Raising a lower bound with cutting planes, one fixed square at a time: 6 electrons in 5 orbitals of the triplet [CH]C(C)Cl with its C2–Cl bond stretched to 3.45 Å

The triplet C₃H₅Cl (SMILES [CH]C(C)Cl, with its heavy atoms numbered from the left), with its C2–Cl bond stretched from 1.99 to 3.45 Å. Bond lengths in Å: C1–C2 1.38. We keep 6 electrons in 5 atom-centred combinations of ROHF/6-31G* orbitals of the triplet, and freeze the other 34. They are 1 = p(Cl), 2 = p(C1), 3 = p(C2), 4 = p′(Cl), 5 = sp(C1).

Let a_p and b_p remove an up and a down electron from orbital p, and E_pq = a_p†a_q + b_p†b_q. Then H = Σ h_pq E_pq + ½ Σ (pq|rs) (E_pq E_rs − δ_qr E_ps) is defined by these rounded integrals, with h_pq = h_qp and (pq|rs) = (qp|rs) = (rs|pq). Any others are set to zero. That can drop small repulsion integrals. With that and the rounding, this H is only a model of the active space. Energies are in millihartree.
h11 = −1893, h22 = −1549, h33 = −1495, h44 = −1924, h55 = −1568, h13 = 2, h14 = −1, h23 = −134, h24 = −1, h25 = −4, h34 = 12, h35 = −4, h45 = 1
(11|11) = 530, (11|22) = 128, (11|33) = 162, (11|44) = 477, (11|55) = 126, (22|22) = 600, (22|33) = 326, (22|44) = 133, (22|55) = 514, (33|33) = 617, (33|44) = 172, (33|55) = 305, (44|44) = 544, (44|55) = 131, (55|55) = 584
(14|14) = 30, (23|23) = 6, (25|25) = 37, (35|35) = 2
(11|24) = 2, (11|25) = −4, (11|34) = 5, (22|23) = −11, (22|25) = 5, (33|14) = 2, (33|23) = −13, (33|25) = −4, (33|35) = 3, (44|23) = 2, (44|24) = 2, (44|25) = −4, (44|34) = 5, (55|23) = −13, (55|25) = 3, (55|35) = 4
(25|35) = −2

E₀ is the lowest energy of this finite-basis H for 6 electrons with total spin 1. ⟨H⟩ is linear in the moments γ_pq = ⟨E_pq⟩ and Γ(pq|rs) = ⟨E_pq E_rs⟩ − δ_qr γ_ps, the spin-free one- and two-electron reduced density matrices (RDMs). As H is real, we can take the state to be real, with γ_pq = γ_qp and Γ(pq|rs) = Γ(rs|pq) = Γ(qp|sr). Minimizing ⟨H⟩ over all values of the moments that meet a chosen set of necessary conditions is a semidefinite program, and gives a lower bound (the variational 2-RDM method, or bootstrap).

Our operators are the excitations E_pq, the triplet excitations M_pq = √6 b_p†a_q, the singlet pairs S_pq = b_q a_p + b_p a_q, the triplet pairs T_pq = √6 a_q a_p, the hole pairs S† and T†, and c_p = √2 a_p and c†. The square roots only clear fractions. Averaging a state over all directions of its spin leaves γ and Γ unchanged, so we always do so, for trial states too. Then γ and Γ determine the averages of our operators' products, through ⟨a_p†a_q⟩ = γ_pq/2, ⟨a_p†b_r†b_s a_q⟩ = [2Γ(pq|rs) + Γ(ps|rq)]/6 and ⟨a_p†a_r†a_s a_q⟩ = [Γ(pq|rs) − Γ(ps|rq)]/6, and the same with a and b exchanged.

The N-representability conditions that we impose are:
- Sum rules, two for the number of electrons and one for the total spin: Σ γ_pp = 6, Σ_r Γ(pq|rr) = 5γ_pq and Σ Γ(pq|qp) = −10.
- The square O†O has ⟨O†O⟩ ≥ 0 for every real combination O of the operators in a chosen basis, so that their moment matrix ⟨A†B⟩ is positive semidefinite. It has a block for each type of operator, and the constant 1 counts as type E. Complete blocks give the P (S, T), Q (S†, T†) and G (E, M) conditions.

For a cubic operator O, the three-body terms cancel in the anticommutator {O†, O} = O†O + OO†, which we take as its square. So ⟨{O†, O}⟩ ≥ 0 is one more condition on the same moments (Erdahl). Cubic operators in the basis get blocks of their own, with entries ⟨{A†, B}⟩. The blocks Ec and Ma hold the products E_pq c_r (spin 1/2) and M_pq a_r (spin 3/2), and if complete they give the T2 condition. Sc and Ta hold S_pq c_r (spin 1/2) and T_pq a_r (spin 3/2), and give T1. Not all are independent, as S_pq c_r + S_qr c_p + S_rp c_q = 0.

This H is small enough to diagonalize, so we do that first. To make a trial state, we take the main kets of the exact lowest state, and optimize and round their amplitudes. This trial state, which we don't normalize, gives an upper bound. In its kets, pq creates the singlet pair a_p†b_q† + a_q†b_p†, pp creates a_p†b_p†, and a lone p creates a_p†.
ψ = 200|11 23 4 5⟩ + 126|11 33 4 5⟩ + 112|11 22 4 5⟩ − 26|11 25 3 4⟩ + 25|11 44 2 5⟩ + 24|23 44 1 5⟩ + 20|11 44 3 5⟩ + 15|33 44 1 5⟩ + 13|22 44 1 5⟩ + 11|11 55 3 4⟩ + 7|11 22 3 4⟩ − 7|11 33 2 4⟩ + 6|11 33 2 5⟩ + 6|11 55 2 4⟩ + 4|11 24 3 5⟩ − 3|11 22 3 5⟩ + 3|25 44 1 3⟩
Its energy is U ≈ −6676.329, and its correlation energy, counted from the determinant of its most occupied natural orbitals, is 33. The orbitals hold 1.99, 0.96, 1.03, 1.02 and 1.00 electrons. By the gap we mean U minus the lower bound, and by a gain or loss a rise or fall of the lower bound. We also use E₀ to judge our progress and decide when to stop.

We start with every linear and quadratic operator in the basis. The bound is then −6678.418.

Instead of enlarging the basis, we now add cutting planes: single conditions ⟨{O†, O}⟩ ≥ 0, in which O has up to 4 terms with fixed coefficients. The most violated cut on a few operators is the lowest eigenvector of their moment matrix at the minimizer. We also try 1 − θ times that matrix plus θ times the trial state's, which favours an O that nearly annihilates ψ. The eigenvectors are scaled and rounded to integers.

If the square averages to −v at the minimizer and to s in ψ, then moving the minimizer a fraction v/(v + s) of the way to ψ satisfies the cut. So its gain has the ceiling gap × v/(v + s). At each step we search the cubic operators for small sets that give a violated cut, and shortlist up to ten by cheap estimates that use ψ. We make their cuts for θ = 0, 0.5, 0.8 and 0.95, and discard any that the minimizer satisfies. We try the rest by solving again, and keep the best. Those that we show or work through are picked afterwards: the winner, and a random sample that favours cuts from the same set. Choices are made before rounding, and ties or very near ties are broken arbitrarily. Gains, losses and computed bounds follow from the rounded gaps, so a very small gain or loss shows as zero. Moments, matrix entries, weights and other diagnostics are each rounded from unrounded values, so they can disagree in the last digits, or show as zero when small. Numbers are computed in floating point unless they are called proved. Proved bounds are rounded outwards, and the windows between them come from the printed numbers, as do percentages. By the minimizer we mean the optimal moments, taken near their analytic centre if they aren't unique.

The dual solution is a certificate: it writes ⟨H⟩ as the bound plus nonnegative terms, such as weighted squares. A term's slack is its value in ψ, so the slacks add up to the gap and show where the bound, or ψ, falls short. In a tight certificate, an operator's square can therefore have a large weight only if the operator nearly annihilates ψ. A certificate's split into squares isn't unique, so squares that we quote in different places can come from different splits.

Step 1. The gap is 2.089. We try 5 cuts.
Slack in each block or other part of the certificate, leaving out any that rounds to zero: E 0.76, M 0.62, S 0.66, S† 0.05.
The minimizer has Γ(25|52) = −0.67 (−0.63 in ψ; coefficient 37 in ⟨H⟩, counting every term with this moment) and Γ(35|53) = −0.376 (−0.352 in ψ; coefficient 2 in ⟨H⟩). For A = E52c3 and B = E53c2,
⟨{A†, A}⟩ = 2γ55 + Γ(22|33) + 2Γ(25|52) − Γ(33|55) = 0.35
⟨{A†, B}⟩ = −γ55 + Γ(23|32) − Γ(25|52) − Γ(35|53) = 0.73, ⟨{B†, B}⟩ = 2γ55 + Γ(22|33) − Γ(22|55) + 2Γ(35|53) = 1.01
In ψ, these entries are 0.427; 0.653, 1.04.
θ | O | ⟨{O†, O}⟩ | in ψ | ceiling | gain
0 | 3A − 2B | −1.6 | 0.17 | 1.89 | 0.896
0.5 | 5 E25c3 + 5 E35c2 + 3 E32c5 + 2 E23c5 | −3.1 | 0.39 | 1.86 | 0.838
0 | 5 S25c3 + 2 S23c5 | −1.7 | 0.07 | 2.01 | 0.992
0.5 | 5 S35c2 + 3 S23c5 | −1.7 | 0.07 | 2.01 | 0.992
0.95 | 3 S25c3 − 2 S35c2 | −1.7 | 0.07 | 2.01 | 0.992
We keep the square of 5 S25c3 + 2 S23c5. To see why S25c3 and S23c5 go together, note that S25c3|11 23 4 5⟩ = −0.5 S23c5|11 23 4 5⟩ and S25c3|11 25 3 4⟩ = −S23c5|11 23 4 5⟩. In ψ, |11 23 4 5⟩ and |11 25 3 4⟩ have amplitudes 200 and −26, so they cancel in S25c3 + 0.37 S23c5. Its square averages to 0.0035 in ψ, against 0.42 for S25c3 alone.

Step 2. The gap is 1.097. We try 15 cuts, and show 8.
Slack by part: E 0.39, M 0.47, S 0.12, S† 0.06, cuts 0.06.
Terms with most slack, taking at most one from each block: the square of M23 − 0.93 M32 + 0.65 M33 − 0.6 M22 + … with weight 31 has 0.47; the square of E44 + 0.93 E11 + 0.59 E33 − 3.64 + … with weight 250 has 0.33; the square of S33 − 0.89 S22 + 0.71 S55 − 0.63 S25 + … with weight 5.9 has 0.10.
The minimizer has Γ(35|53) = −0.31 (−0.35 in ψ; coefficient 2 in ⟨H⟩). For A = T23a5, B = T34a5 and C = T24a5,
⟨{A†, A}⟩ = 6 − 3γ22 − 3γ33 − 3γ55 + Γ(22|33) + Γ(22|55) − Γ(23|32) − Γ(25|52) + Γ(33|55) − Γ(35|53) = 0.0121
⟨{A†, B}⟩ = 3γ24 + Γ(23|34) − Γ(24|33) − Γ(24|55) + Γ(25|54) = −0.182, ⟨{B†, B}⟩ = 6 − 3γ33 − 3γ44 − 3γ55 + Γ(33|44) + Γ(33|55) − Γ(34|43) − Γ(35|53) + Γ(44|55) − Γ(45|54) = 1.69
⟨{A†, C}⟩ = −3γ34 + Γ(22|34) − Γ(23|42) + Γ(34|55) − Γ(35|54) = 0.142, ⟨{B†, C}⟩ = −3γ23 + Γ(23|44) + Γ(23|55) − Γ(24|43) − Γ(25|53) = 0.00, ⟨{C†, C}⟩ = 6 − 3γ22 − 3γ44 − 3γ55 + Γ(22|44) + Γ(22|55) − Γ(24|42) − Γ(25|52) + Γ(44|55) − Γ(45|54) = 2.23
In ψ, these entries are 0.0219; −0.150, 1.74; 0.117, 0.04, 2.19.
θ | O | ⟨{O†, O}⟩ | in ψ | ceiling | gain
0 | 16A + 2B − C | −4.1 | 1.3 | 0.83 | 0.044
0.5 | 18A + 2B − C | −5.3 | 1.1 | 0.91 | 0.053
0.8 | 20A + 2B − C | −6.4 | 1.1 | 0.94 | 0.055
0.95 | 32A + 3B − 2C | −17 | 2.6 | 0.95 | 0.053
0.95 | E25c5 + E35c5 | −0.012 | 0.0073 | 0.68 | 0.034
0.8 | 3 S24c3 − 2 S22c4 + 2 S33c4 − 2 S34c2 | −2.0 | 0.10 | 1.04 | 0.016
0.5 | 8 S35c2 + 5 S23c5 | −0.20 | 0.20 | 0.55 | 0.048
0.95 | 2 S55c2 − S55c3 | −0.17 | 0.018 | 0.99 | 0.132
We keep the square of 2 S55c2 − S55c3.

Step 3. The gap is 0.965. We try 23 cuts, and show 7.
The minimizer has Γ(35|53) = −0.31 (−0.35 in ψ; coefficient 2 in ⟨H⟩). For A = T23a5, B = T34a5 and C = T24a5,
⟨{A†, A}⟩ = 6 − 3γ22 − 3γ33 − 3γ55 + Γ(22|33) + Γ(22|55) − Γ(23|32) − Γ(25|52) + Γ(33|55) − Γ(35|53) = 0.001
⟨{A†, B}⟩ = 3γ24 + Γ(23|34) − Γ(24|33) − Γ(24|55) + Γ(25|54) = −0.18, ⟨{B†, B}⟩ = 6 − 3γ33 − 3γ44 − 3γ55 + Γ(33|44) + Γ(33|55) − Γ(34|43) − Γ(35|53) + Γ(44|55) − Γ(45|54) = 1.69
⟨{A†, C}⟩ = −3γ34 + Γ(22|34) − Γ(23|42) + Γ(34|55) − Γ(35|54) = 0.136, ⟨{B†, C}⟩ = −3γ23 + Γ(23|44) + Γ(23|55) − Γ(24|43) − Γ(25|53) = 0.00, ⟨{C†, C}⟩ = 6 − 3γ22 − 3γ44 − 3γ55 + Γ(22|44) + Γ(22|55) − Γ(24|42) − Γ(25|52) + Γ(44|55) − Γ(45|54) = 2.23
In ψ, these entries are 0.02187; −0.15, 1.743; 0.1173, 0.037, 2.19.
θ | O | ⟨{O†, O}⟩ | in ψ | ceiling | gain
0 | 15A + 2B − C | −5.7 | 1.4 | 0.77 | 0.078
0.5 | 17A + 2B − C | −7.6 | 1.1 | 0.84 | 0.091
0.8 | 19A + 2B − C | −9.5 | 1.1 | 0.86 | 0.097
0.95 | 32A + 3B − 2C | −27 | 2.6 | 0.88 | 0.093
0 | 14 M22a3 + 2 M23a4 + 2 M53a5 + M33a4 | −4.3 | 4.6 | 0.47 | 0.041
0.8 | 5 S24c3 − 4 S34c2 | −2.1 | 0.08 | 0.93 | 0.040
0.95 | 10 T23a5 + T34a5 | −1.8 | 0.93 | 0.64 | 0.052
We keep the square of 19 T23a5 + 2 T34a5 − T24a5.

Step 4. The gap is 0.868. We try 23 cuts, and show 7.
The minimizer has Γ(25|52) = −0.656 (−0.625 in ψ; coefficient 37 in ⟨H⟩). For A = S25c3, B = S35c2 and C = S25c4,
⟨{A†, A}⟩ = 4 − 2γ22 − 2γ33 − 2γ55 + Γ(22|33) + 2Γ(22|55) + 2Γ(25|52) + Γ(33|55) = 0.363
⟨{A†, B}⟩ = −2 + γ22 + γ33 + γ55 − Γ(22|55) + Γ(23|32) − Γ(25|52) − Γ(33|55) − Γ(35|53) = 0.6456, ⟨{B†, B}⟩ = 4 − 2γ22 − 2γ33 − 2γ55 + Γ(22|33) + Γ(22|55) + 2Γ(33|55) + 2Γ(35|53) = 1.120
⟨{A†, C}⟩ = −2γ34 + Γ(22|34) + Γ(34|55) = 0.028, ⟨{B†, C}⟩ = γ34 + Γ(23|42) − Γ(34|55) − Γ(35|54) = −0.058, ⟨{C†, C}⟩ = 4 − 2γ22 − 2γ44 − 2γ55 + Γ(22|44) + 2Γ(22|55) + 2Γ(25|52) + Γ(44|55) = 0.64
In ψ, these entries are 0.4221; 0.65564, 1.0349; 0.0217, −0.027, 0.70.
θ | O | ⟨{O†, O}⟩ | in ψ | ceiling | gain
0 | 9A − 5B − C | −1.1 | 1.1 | 0.43 | 0.060
0.5 | 10A − 6B − C | −1.5 | 0.73 | 0.58 | 0.125
0.8 | 13A − 8B − C | −2.3 | 0.90 | 0.62 | 0.132
0.95 | 14A − 9B − C | −2.0 | 0.94 | 0.59 | 0.109
0.5 | 8 S25c3 + 3 S23c5 | −0.21 | 0.20 | 0.44 | 0.062
0 | 5 S25c3 − 3 S35c2 + 3 S45c2 − S25c4 | −1.9 | 0.48 | 0.69 | 0.042
0.95 | 8 S25c3 − 5 S35c2 | −0.42 | 0.44 | 0.42 | 0.058
We keep the square of 13 S25c3 − 8 S35c2 − S25c4. Note that S25c3|11 23 4 5⟩ = S35c2|11 23 4 5⟩ and S25c3|11 25 3 4⟩ = 2 S35c2|11 23 4 5⟩. In ψ, |11 23 4 5⟩ and |11 25 3 4⟩ have amplitudes 200 and −26, so they cancel in S25c3 − 0.74 S35c2. Its square averages to 0.018 in ψ, against 0.42 for S25c3 alone.

Step 5. The gap is 0.736. We try 17 cuts, and show 8.
The minimizer has Γ(23|52) = 0.054 (0.042 in ψ; coefficient 0 in ⟨H⟩). For A = S55c2 and B = S25c3,
⟨{A†, A}⟩ = 8 − 4γ22 − 8γ55 + 4Γ(22|55) + 4Γ(55|55) = 0.00524
⟨{A†, B}⟩ = 2γ35 + 2Γ(23|52) − 2Γ(35|55) = 0.0549, ⟨{B†, B}⟩ = 4 − 2γ22 − 2γ33 − 2γ55 + Γ(22|33) + 2Γ(22|55) + 2Γ(25|52) + Γ(33|55) = 0.40
In ψ, these entries are 0.003374; 0.03716, 0.4221.
θ | O | ⟨{O†, O}⟩ | in ψ | ceiling | gain
0 | 7A − B | −0.11 | 0.067 | 0.46 | 0.013
0.5 | 9A − B | −0.16 | 0.027 | 0.63 | 0.018
0.8 | 10A − B | −0.17 | 0.016 | 0.67 | 0.016
0.95 | 11A − B | −0.17 | 0.013 | 0.68 | 0.013
0.5 | 5 E52c2 + 5 E52c3 − 5 E53c3 − 3 E53c2 | −1.7 | 1.2 | 0.43 | 0.019
0.95 | 40 S24c3 + 18 S23c4 + 4 S12c3 − 3 S13c2 | −25 | 1.5 | 0.69 | 0.023
0.8 | 5 S25c3 − 3 S35c2 − S22c5 + S33c5 | −0.90 | 0.36 | 0.53 | 0.032
0.95 | 5 S24c3 − 4 S34c2 | −0.72 | 0.080 | 0.66 | 0.007
We keep the square of 5 S25c3 − 3 S35c2 − S22c5 + S33c5.

Step 6. The gap is 0.704. We try 18 cuts, and show 8.
Terms with most slack: the square of M23 − 0.99 M32 + 0.69 M33 − 0.6 M22 + … with weight 21 has 0.28; the square of E44 + 0.95 E11 + 0.77 E33 − 3.8 + … with weight 179 has 0.11.
The minimizer has γ34 = −0.099 (−0.091 in ψ; coefficient 24 in ⟨H⟩) and γ44 = 1.039 (1.024 in ψ). For A = S55c3, B = S55c2, C = S55c4 and D = S22c5,
⟨{A†, A}⟩ = 8 − 4γ33 − 8γ55 + 4Γ(33|55) + 4Γ(55|55) = 0.0112
⟨{A†, B}⟩ = −4γ23 + 4Γ(23|55) = 0.0078, ⟨{B†, B}⟩ = 8 − 4γ22 − 8γ55 + 4Γ(22|55) + 4Γ(55|55) = 0.005
⟨{A†, C}⟩ = −4γ34 + 4Γ(34|55) = 0.012, ⟨{B†, C}⟩ = −4γ24 + 4Γ(24|55) = −0.007, ⟨{C†, C}⟩ = 8 − 4γ44 − 8γ55 + 4Γ(44|55) + 4Γ(55|55) = 0.012
⟨{A†, D}⟩ = −4Γ(23|25) = −0.101, ⟨{B†, D}⟩ = 4γ25 − 4Γ(22|25) − 4Γ(25|55) = 0.027, ⟨{C†, D}⟩ = −4Γ(24|25) = 0.00, ⟨{D†, D}⟩ = 8 − 8γ22 − 4γ55 + 4Γ(22|22) + 4Γ(22|55) = 1.15
In ψ, these entries are 0.00675; 0.0007, 0.0034; 0, 0, 0.010; −0.084, 0.008, 0.004, 1.16.
θ | O | ⟨{O†, O}⟩ | in ψ | ceiling | gain
0 | 7A − 6B − 5C + D | −1.5 | 0.49 | 0.53 | 0.026
0.5 | 9A − 7B − 5C + D | −2.1 | 0.37 | 0.60 | 0.034
0.8 | 11A − 7B − 3C + D | −2.0 | 0.14 | 0.66 | 0.052
0.95 | 13A − 6B + D − C | −1.3 | 0.04 | 0.68 | 0.050
0.95 | 13 S55c3 − 6 S55c2 + S22c5 | −1.0 | 0.03 | 0.68 | 0.031
0.8 | 5 S24c3 − 4 S34c2 + 3 S25c3 − 2 S35c2 | −2.4 | 0.23 | 0.64 | 0.011
0.8 | 6 S25c3 − 4 S35c2 − 3 S45c3 + 2 S45c2 | −1.3 | 0.33 | 0.56 | 0.024
0.5 | 9 S55c2 − S25c3 | −0.15 | 0.027 | 0.60 | 0.014
We keep the square of 11 S55c3 − 7 S55c2 − 3 S55c4 + S22c5. Note that S55c3|11 55 3 4⟩ = −S22c5|11 22 4 5⟩. These kets have amplitudes 11 and 112 in ψ, so they cancel in S55c3 + 0.098 S22c5. Its square averages to 0.0014 in ψ, against 0.0067 for S55c3 alone.

Step 7. The gap is 0.652. We try 20 cuts, and show 8.
The minimizer has Γ(14|33) = −0.146 (−0.121 in ψ; coefficient 4 in ⟨H⟩) and Γ(24|42) = −0.592 (−0.563 in ψ; coefficient 0 in ⟨H⟩). For A = S24c3, B = S34c2, C = S12c3 and D = S13c2,
⟨{A†, A}⟩ = 4 − 2γ22 − 2γ33 − 2γ44 + Γ(22|33) + 2Γ(22|44) + 2Γ(24|42) + Γ(33|44) = 0.520
⟨{A†, B}⟩ = −2 + γ22 + γ33 + γ44 − Γ(22|44) + Γ(23|32) − Γ(24|42) − Γ(33|44) − Γ(34|43) = 0.6933, ⟨{B†, B}⟩ = 4 − 2γ22 − 2γ33 − 2γ44 + Γ(22|33) + Γ(22|44) + 2Γ(33|44) + 2Γ(34|43) = 0.861
⟨{A†, C}⟩ = −2γ14 + 2Γ(12|24) + 2Γ(14|22) + Γ(14|33) = −0.039, ⟨{B†, C}⟩ = γ14 − Γ(12|24) − Γ(13|34) − Γ(14|22) − Γ(14|33) = 0.016, ⟨{C†, C}⟩ = 4 − 2γ11 − 2γ22 − 2γ33 + 2Γ(11|22) + Γ(11|33) + 2Γ(12|21) + Γ(22|33) = 0.70
⟨{A†, D}⟩ = γ14 − Γ(12|24) − Γ(13|34) − Γ(14|22) − Γ(14|33) = 0.016, ⟨{B†, D}⟩ = −2γ14 + 2Γ(13|34) + Γ(14|22) + 2Γ(14|33) = 0.006, ⟨{C†, D}⟩ = −2 + γ11 + γ22 + γ33 − Γ(11|22) − Γ(11|33) − Γ(12|21) − Γ(13|31) + Γ(23|32) = 0.68, ⟨{D†, D}⟩ = 4 − 2γ11 − 2γ22 − 2γ33 + Γ(11|22) + 2Γ(11|33) + 2Γ(13|31) + Γ(22|33) = 0.71
In ψ, these entries are 0.559; 0.6821, 0.837; −0.0146, 0.0007, 0.702; 0.0007, 0.0133, 0.677, 0.705.
θ | O | ⟨{O†, O}⟩ | in ψ | ceiling | gain
0 | 4A − 3B + 2C − 2D | −1.4 | 0.23 | 0.56 | 0.012
0.5 | 5A − 4B + 2C − 2D | −2.0 | 0.19 | 0.60 | 0.015
0.8 | 5A − 4B + C − D | −1.5 | 0.08 | 0.62 | 0.029
0.95 | 16A − 13B + 2C − 2D | −14 | 0.7 | 0.62 | 0.025
0.95 | 23 S22c1 − 14 S23c1 − 4 S24c3 − 3 S33c4 | −13 | 1.5 | 0.58 | 0.012
0 | 3 S25c3 − 2 S35c2 − 2 S45c3 | −0.31 | 0.11 | 0.48 | 0.007
0.5 | 3 S25c3 + 3 S55c4 − 2 S35c2 | −0.70 | 0.048 | 0.61 | 0.005
0.8 | 10 S55c2 − S25c3 | −0.18 | 0.016 | 0.60 | 0.024
We keep the square of 5 S24c3 − 4 S34c2 + S12c3 − S13c2. Note that S24c3|11 23 4 5⟩ = S34c2|11 23 4 5⟩ and S24c3|11 25 3 4⟩ = S34c2|11 23 4 5⟩. In ψ, |11 23 4 5⟩ and |11 25 3 4⟩ have amplitudes 200 and −26, so they cancel in S24c3 − 0.87 S34c2. Its square averages to 0.0056 in ψ, against 0.56 for S24c3 alone.

Step 8. The gap is 0.623. We try 13 cuts, and show 7.
Slack by part: E 0.14, M 0.22, S 0.04, S† 0.05, cuts 0.17.
The minimizer has Γ(23|52) = 0.048 (0.042 in ψ; coefficient 0 in ⟨H⟩). For A = S55c2 and B = S25c3,
⟨{A†, A}⟩ = 8 − 4γ22 − 8γ55 + 4Γ(22|55) + 4Γ(55|55) = 0.00356
⟨{A†, B}⟩ = 2γ35 + 2Γ(23|52) − 2Γ(35|55) = 0.0452, ⟨{B†, B}⟩ = 4 − 2γ22 − 2γ33 − 2γ55 + Γ(22|33) + 2Γ(22|55) + 2Γ(25|52) + Γ(33|55) = 0.408
In ψ, these entries are 0.003374; 0.03716, 0.4221.
θ | O | ⟨{O†, O}⟩ | in ψ | ceiling | gain
0 | 9A − B | −0.12 | 0.027 | 0.51 | 0.014
0.5 | 10A − B | −0.14 | 0.016 | 0.56 | 0.017
0.8 | 11A − B | −0.16 | 0.013 | 0.58 | 0.017
0 | 3 S25c3 + 3 S55c1 − 2 S35c2 | −0.60 | 0.18 | 0.48 | 0.003
0 | 3 S25c3 + 3 S55c4 − 2 S35c2 + 2 S55c1 | −1.3 | 0.10 | 0.58 | 0.009
0.5 | 3 S25c3 + 3 S55c4 − 2 S35c2 | −0.88 | 0.048 | 0.59 | 0.008
0 | 32 T23a5 + 3 T34a5 − 2 T24a5 | −0.42 | 2.6 | 0.087 | 0.006
We keep the square of 11 S55c2 − S25c3.

Step 9. The gap is 0.606. We try 14 cuts, and show 6.
The minimizer has Γ(25|43) = −0.025 (0.000 in ψ; coefficient 0 in ⟨H⟩) and Γ(24|42) = −0.584 (−0.563 in ψ; coefficient 0 in ⟨H⟩). For A = S24c3, B = S34c2, C = S22c5 and D = S33c5,
⟨{A†, A}⟩ = 4 − 2γ22 − 2γ33 − 2γ44 + Γ(22|33) + 2Γ(22|44) + 2Γ(24|42) + Γ(33|44) = 0.529
⟨{A†, B}⟩ = −2 + γ22 + γ33 + γ44 − Γ(22|44) + Γ(23|32) − Γ(24|42) − Γ(33|44) − Γ(34|43) = 0.685, ⟨{B†, B}⟩ = 4 − 2γ22 − 2γ33 − 2γ44 + Γ(22|33) + Γ(22|44) + 2Γ(33|44) + 2Γ(34|43) = 0.865
⟨{A†, C}⟩ = 2Γ(24|53) = −0.022, ⟨{B†, C}⟩ = −2Γ(23|54) − 2Γ(24|53) = 0.006, ⟨{C†, C}⟩ = 8 − 8γ22 − 4γ55 + 4Γ(22|22) + 4Γ(22|55) = 1.15
⟨{A†, D}⟩ = −2Γ(23|45) − 2Γ(25|43) = 0.034, ⟨{B†, D}⟩ = 2Γ(25|43) = −0.049, ⟨{C†, D}⟩ = 4Γ(23|23) = 1.123, ⟨{D†, D}⟩ = 8 − 8γ33 − 4γ55 + 4Γ(33|33) + 4Γ(33|55) = 1.16
In ψ, these entries are 0.5588; 0.6821, 0.8371; 0, 0.0028, 1.16; 0.0063, 0, 1.136, 1.17.
θ | O | ⟨{O†, O}⟩ | in ψ | ceiling | gain
0 | 5A − 4B + 3C − 3D | −2.8 | 0.35 | 0.54 | 0.010
0.5 | 4A − 3B + 2C − 2D | −1.5 | 0.20 | 0.53 | 0.010
0.8 | 5A − 4B + 2C − 2D | −2.1 | 0.14 | 0.57 | 0.011
0.95 | 5A − 4B + C − D | −1.3 | 0.05 | 0.58 | 0.010
0.95 | 3 E52c3 − 2 E53c2 − E54c3 | −0.068 | 0.16 | 0.181 | 0.002
0.8 | 3 S25c3 + 3 S55c4 − 2 S35c2 | −0.67 | 0.048 | 0.57 | 0.004
We keep the square of 5 S24c3 − 4 S34c2 + 2 S22c5 − 2 S33c5. Note that S22c5|11 22 4 5⟩ = S33c5|11 33 4 5⟩. These kets have amplitudes 112 and 126 in ψ, so they cancel in S22c5 − 0.89 S33c5. Its square averages to 0.065 in ψ, against 1.2 for S22c5 alone.

Step 10. The gap is 0.595. We try 16 cuts, and show 4.
The minimizer has Γ(25|54) = 0.003 (−0.007 in ψ; coefficient 0 in ⟨H⟩) and Γ(25|52) = −0.635 (−0.625 in ψ; coefficient 37 in ⟨H⟩). For A = S25c3, B = S35c2 and C = S45c3,
⟨{A†, A}⟩ = 4 − 2γ22 − 2γ33 − 2γ55 + Γ(22|33) + 2Γ(22|55) + 2Γ(25|52) + Γ(33|55) = 0.405
⟨{A†, B}⟩ = −2 + γ22 + γ33 + γ55 − Γ(22|55) + Γ(23|32) − Γ(25|52) − Γ(33|55) − Γ(35|53) = 0.654, ⟨{B†, B}⟩ = 4 − 2γ22 − 2γ33 − 2γ55 + Γ(22|33) + Γ(22|55) + 2Γ(33|55) + 2Γ(35|53) = 1.062
⟨{A†, C}⟩ = −2γ24 + Γ(24|33) + 2Γ(24|55) + 2Γ(25|54) = −0.007, ⟨{B†, C}⟩ = γ24 + Γ(23|34) − Γ(24|55) − Γ(25|54) = −0.076, ⟨{C†, C}⟩ = 4 − 2γ33 − 2γ44 − 2γ55 + Γ(33|44) + Γ(33|55) + 2Γ(44|55) + 2Γ(45|54) = 0.04
In ψ, these entries are 0.422; 0.6556, 1.035; −0.028, −0.052, 0.03.
θ | O | ⟨{O†, O}⟩ | in ψ | ceiling | gain
0 | 3A − 2B − 2C | −0.32 | 0.11 | 0.44 | 0.010
0.8 | 3A − 2B − C | −0.18 | 0.061 | 0.44 | 0.012
0.95 | 3 E52c3 − 2 E53c2 − E54c3 | −0.068 | 0.16 | 0.177 | 0.002
0 | 32 T23a5 + 3 T34a5 − 2 T24a5 | −0.35 | 2.6 | 0.071 | 0.004
We keep the square of 3 S25c3 − 2 S35c2 − S45c3.

Step 11. The gap is 0.583. We try 11 cuts, and show 5.
The minimizer has Γ(11|22) = 1.890 (1.910 in ψ) and γ14 = −0.147 (−0.117 in ψ; coefficient −2 in ⟨H⟩). For A = S22c1, B = S23c1, C = S22c4 and D = S34c2,
⟨{A†, A}⟩ = 8 − 4γ11 − 8γ22 + 4Γ(11|22) + 4Γ(22|22) = 1.011
⟨{A†, B}⟩ = −4γ23 + 2Γ(11|23) + 4Γ(22|23) = 1.6614, ⟨{B†, B}⟩ = 4 − 2γ11 − 2γ22 − 2γ33 + Γ(11|22) + Γ(11|33) + 2Γ(22|33) + 2Γ(23|32) = 2.764
⟨{A†, C}⟩ = −4γ14 + 4Γ(14|22) = 0.018, ⟨{B†, C}⟩ = 2Γ(14|32) = −0.202, ⟨{C†, C}⟩ = 8 − 8γ22 − 4γ44 + 4Γ(22|22) + 4Γ(22|44) = 1.14
⟨{A†, D}⟩ = −2Γ(13|24) − 2Γ(14|23) = 0.104, ⟨{B†, D}⟩ = γ14 + Γ(12|24) − Γ(13|34) − Γ(14|33) = −0.022, ⟨{C†, D}⟩ = 2γ23 − 2Γ(22|23) − 2Γ(23|44) − 2Γ(24|43) = 0.05, ⟨{D†, D}⟩ = 4 − 2γ22 − 2γ33 − 2γ44 + Γ(22|33) + Γ(22|44) + 2Γ(33|44) + 2Γ(34|43) = 0.88
In ψ, these entries are 1.0162; 1.646, 2.7605; 0.0172, −0.208, 1.148; 0.1074, −0.014, 0.045, 0.837.
θ | O | ⟨{O†, O}⟩ | in ψ | ceiling | gain
0 | 8A − 5B − C − D | −1.2 | 0.23 | 0.49 | 0.005
0.5 | 15A − 9B − 2C − 2D | −4.1 | 0.66 | 0.50 | 0.006
0.8 | 23A − 14B − 3C − 3D | −10 | 1.4 | 0.51 | 0.007
0.8 | 8 S25c3 − 5 S35c2 + 5 S55c1 | −1.8 | 0.75 | 0.41 | 0.002
0 | 10 S55c2 − S25c3 | −0.0048 | 0.016 | 0.135 | 0.001
We keep the square of 23 S22c1 − 14 S23c1 − 3 S22c4 − 3 S34c2.

With 11 cuts, the bound is −6676.905 and the gap is 0.576. We stop here, because our limited search finds no candidate that gains much, though a wider one might. These are the cuts' weights in the final certificate, and what each is now worth:
step | gain when added | weight now | loss if removed now
1 | 0.992 | 0 | 0.000
2 | 0.132 | 0 | 0.000
3 | 0.097 | 0.071 | 0.153
4 | 0.132 | 0.093 | 0.157
5 | 0.032 | 0.054 | 0.026
6 | 0.052 | 0.055 | 0.090
7 | 0.029 | 0.030 | 0.015
8 | 0.017 | 0.18 | 0.017
9 | 0.011 | 0.0066 | 0.006
10 | 0.012 | 0.17 | 0.017
11 | 0.007 | 0.0020 | 0.007
Putting the cuts' terms into the basis instead (20 more operators), so that the solver can choose the coefficients, leaves a gap of 0.495.

For comparison, we can always take the most violated cut that we find, with θ = 0. To offset the factors √6, we divide the violations in blocks Ma and Ta by 1.5 before comparing them. That gives these cuts and gaps: 3 S25c3 − 2 S35c2 → 1.097; 3 S24c3 − 2 S22c4 + 2 S33c4 − 2 S34c2 → 1.081; 4 S24c3 − 3 S34c2 + 2 S22c5 − 2 S33c5 → 1.063; 2 S25c3 − S22c5 + S33c5 − S35c2 → 1.034; S55c2 − S55c3 → 0.909; 4 S24c3 + 3 S12c3 − 3 S13c2 − 3 S34c2 → 0.897; 6 S24c3 − 5 S34c2 + 3 S22c3 → 0.868; 7 S25c3 − 4 S35c2 + 3 S45c2 − S25c4 → 0.853; 5 S25c3 + 4 S24c3 − 3 S34c2 − 3 S35c2 → 0.850; 8 S55c2 − 5 S45c3 − S15c3 − S25c3 → 0.845. After as many cuts, the search above had 0.583.

Completing every cubic block would leave a gap of 0.040.

The sum-of-squares certificate for the conditions that we chose, rounded to rational numbers and verified in exact arithmetic, proves E₀ ≥ −6676.906.

With the trial state, we have proved −6676.906 ≤ E₀ ≤ −6676.329, a window of 0.577, or 1.7% of ψ's correlation energy. Our earlier diagonalization gave E₀ ≈ −6676.365, so the lower bound is off by 0.541 and the upper by 0.036.